Zero-point isotope shift between ⁸⁸Sr¹⁴N and ⁸⁸Sr¹⁵N

The ²Π state of ⁸⁸Sr¹⁴N, not rotating and with electron spin ignored, is modelled in cm⁻¹ on the whole line by

H = −2.35861 d²/dx² + V, V = 22290y² + 3000y³ − 2100y⁴ − 2700y⁵, y = 1 − e⁻ˣ < 1.

Here x = 1.3(r − 2.227) for a bond length r in Å, and the reduced mass 12.0789 u gives the kinetic coefficient K = 2.35861. V was fitted to B3LYP/def2-TZVPP energies from 1.95 to 2.65 Å (rms error 6 cm⁻¹ about its unrounded minimum) and made to keep a single well outside that range; the rounded numbers define H.

For ⁸⁸Sr¹⁵N (reduced mass 12.8136 u) V is the same and K = 2.22337. With E(K) the lowest eigenvalue, bound Δ = E(2.35861) − E(2.22337), and the rms spread of r in ⁸⁸Sr¹⁴N. All claims are about this model, not about experiment.

Bounds, including derived ones and any figure marked "at least", are rounded outwards (lower ones down, upper ones up). Percentages of Δ come from the printed bounds, and ⟨V⟩ is the printed upper bound less the kinetic energy.

Sturm's theorem gives V ≥ 19908(y + 0.00123)² − 0.28, a Morse curve, so at each K used below

E(K) ≥ 1.00123√(19908K) − K/4 − 0.28.

This is 216.0 for ⁸⁸Sr¹⁴N and 209.8 for ⁸⁸Sr¹⁵N. The state exp(−px − be⁻ˣ) has kinetic energy Kp/2. For ⁸⁸Sr¹⁴N, p = 96.6 and b = 97 give 113.9209 and ⟨V⟩ ≈ 114.6701, so E ≤ 228.5910, with energy variance 7.263. For ⁸⁸Sr¹⁵N, p = 99.6 and b = 100 give 110.7238 and ⟨V⟩ ≈ 111.2365, so E ≤ 221.9603, with energy variance 6.781. From V ≥ 20000(y + 0.004)² − 4, the next levels are at least 644.8 and 626.1. Temple's inequality subtracts 7.263/416.21 and 6.781/404.14, leaving the lower bounds 228.5734 and 221.9435.

Subtracting gives −6 ≤ Δ ≤ 19 with the Morse bound, which does not even fix the sign. But H is linear in K, so E(K) is concave, and the slope Δ/0.13524 lies between those of chords reaching a distance h further out on either side, to fictitious masses. Errors in E are then multiplied by 0.13524/h, while curvature costs more as h grows. With h = 1, the Morse formula gives E(3.35861) ≥ 257.7 and E(1.22337) ≥ 155.6, so

(257.7 − 228.591)/1 ≤ Δ/0.13524 ≤ (221.9603 − 155.6)/1, or 3.9 ≤ Δ ≤ 9.0.

The table repeats this with three grades of bound on E, each also calculated at the fictitious masses. The last multiplies the trial state by a sextic in y (4 ms per mass), which gives [228.5857635, 228.5857637] and [221.9553802, 221.9553803] for the two real ones.

Δ from | Morse | Temple | Temple, 7 functions
subtraction | [−6, 19] | [6.613, 6.648] | [6.6303832, 6.6303835]
h = 1 | [3.9, 9.0] | [5.9, 7.8] | [5.9, 7.8]
h = 0.3 | [0, 13] | [6.32, 6.99] | [6.33, 6.98]
h = 0.09 | [−13, 25] | [6.44, 6.83] | [6.47, 6.81]
h = 0.02 | [−79, 89] | [6.40, 6.86] | [6.51, 6.75]
h = 0.004 | [−419, 418] | [5.9, 7.3] | [6.53, 6.74]

With the Morse bound, chords at h = 1 narrow the width from 377% of Δ to 77%. With Temple's, subtraction (0.53% of Δ) beats the best chords (5.9%, at h = 0.09). With 7 functions, subtraction (4.5×10⁻⁶% of Δ) beats the best chords (3.2%, at h = 0.004). The table's best ends give 6.6303832 ≤ Δ ≤ 6.6303835 cm⁻¹. The harmonic rule √22290·(√2.35861 − √2.22337) = 6.67062 is too high by at least 0.040; less the Morse term 0.13524/4 it is 6.63681, too high by at least 0.0064.

The slope dE/dK is ⟨−d²/dx²⟩. Chords to K = 2.35861 ± 0.002, with 11 functions, put it between 48.299 and 48.3197, so Heisenberg's inequality gives Var x ≥ 1/(4·48.3197). In the other direction, the sum rule Σₙ(Eₙ − E₀)|x₀ₙ|² = 2.35861 gives Var x ≤ 2.35861/(E₁ − E₀). From V ≥ 20100(y + 0.006)² − 7, E₂ ≥ 1073, and Lehmann's method with 10 functions proves E₁ − E₀ ≥ 453.982. Dividing by the scale 1.3 Å⁻¹, the rms spread of r in ⁸⁸Sr¹⁴N lies in [5.533, 5.545] pm. A grid solution has 5.539 pm, with 0.40% of the sum rule beyond n = 1 (both uncertified). The harmonic value 5.5167 pm is too low by at least 0.016 pm.

Gaps and ratios use the printed bounds unless stated. Intermediate decimals and uncertified values are each rounded from full precision.